Particular solutions in a convex pentagon

The vertices are A(0, 0), B(9, 1), C(7, 4), D(6, 5) and E(2, 4), anticlockwise. Enclose the lowest eigenvalues of the continuum −∇² with hard walls.

Bounds are rounded outwards (lower ones down, upper ones up), and the relative error ε is rounded up.

In polar coordinates about a corner, with θ = 0 on the next side and continuous across the polygon, write [ν] = J_ν(0.923r) sin νθ. If ν is a multiple of 180°/angle, this vanishes on both adjacent sides. The sum u of the terms below solves −∇²u = 0.923²u exactly, and is fitted to be small on the walls. Every fit starts from an accurate finite-element estimate of the level.

corner | angle | terms | r, θ at (4.5, 2.5) | value there
A | 57.09° | 0.38[3.153] | 5.148, 22.7° | 0.149
B | 62.65° | 0.75[2.873] | 4.743, 37.9° | 0.304
C | 168.69° | −0.81[1.067] + 0.36[2.134] − 0.52[3.201] − 0.58[4.268] | 2.915, 76.0° | −0.200
D | 120.96° | 0.99[1.488] − 1.16[2.976] + 0.05[4.464] | 2.915, 45.0° | 0.255
E | 130.60° | 0.9[1.378] − 0.36[2.756] + 0.01[4.135] | 2.915, 85.6° | 0.498

side | u at its midpoint, corner by corner | proved bound on its size along the side
AB | −0.0431 − 0.0524 + 0.0986 = 0.0031 | 0.016
BC | −0.0564 + 0.1952 − 0.1405 = −0.0017 | 0.019
CD | −0.072 + 0.030 + 0.068 = 0.026 | 0.028
DE | 0.079 + 0.118 − 0.187 = 0.010 | 0.023
EA | −0.128 + 0.467 − 0.344 = −0.005 | 0.027

On the disc of radius 1.95 about (4.5, 2.5), the angular mean of u is 1.006 J₀(0.923r), whose square integrates to 1.006²π×1.95²(J₀² + J₁²), with J₀ = 0.340 and J₁ = 0.582 at the rim. So ‖u‖ ≥ 2.34. Then ε = (wall maximum)√area/‖u‖ ≤ 0.028√27/2.34 ≤ 0.063, and Moler–Payne puts a level between 0.923²/(1 ± ε), in [0.801, 0.910]. It is λ₁, since finite elements prove λ₂ ≥ 1.56. Longer sums, with the wavenumber refitted, give:

terms | relative error ε | lower | upper | time
16 | 0.032 | 0.830 | 0.886 | 0.1 s
24 | 0.00079 | 0.8561 | 0.8575 | 0.2 s
32 | 0.00027 | 0.85658 | 0.85705 | 0.2 s
40 | 5.6×10⁻⁵ | 0.856766 | 0.856862 | 0.3 s
48 | 1.6×10⁻⁵ | 0.856800 | 0.856828 | 0.4 s

With one corner left out and all 32 terms placed at the others, ε is 0.018 without E (ν = 1.378), 0.012 without D (ν = 1.488), 0.011 without C (ν = 1.067), 0.00039 without A (ν = 3.153) and 0.00019 without B (ν = 2.873).

Higher levels are enclosed in the same way, and numbered by finite-element bounds on their neighbours.

level | the one before ≤ | the next ≥ | ε, 48 terms | enclosure
2 | 0.857 | 2.47 | 1.9×10⁻⁶ | 1.5791523 to 1.5791584
3 | 1.58 | 2.80 | 1.2×10⁻⁵ | 2.505311 to 2.505373
4 | 2.51 | 3.31 | 2.3×10⁻⁶ | 2.844823 to 2.844837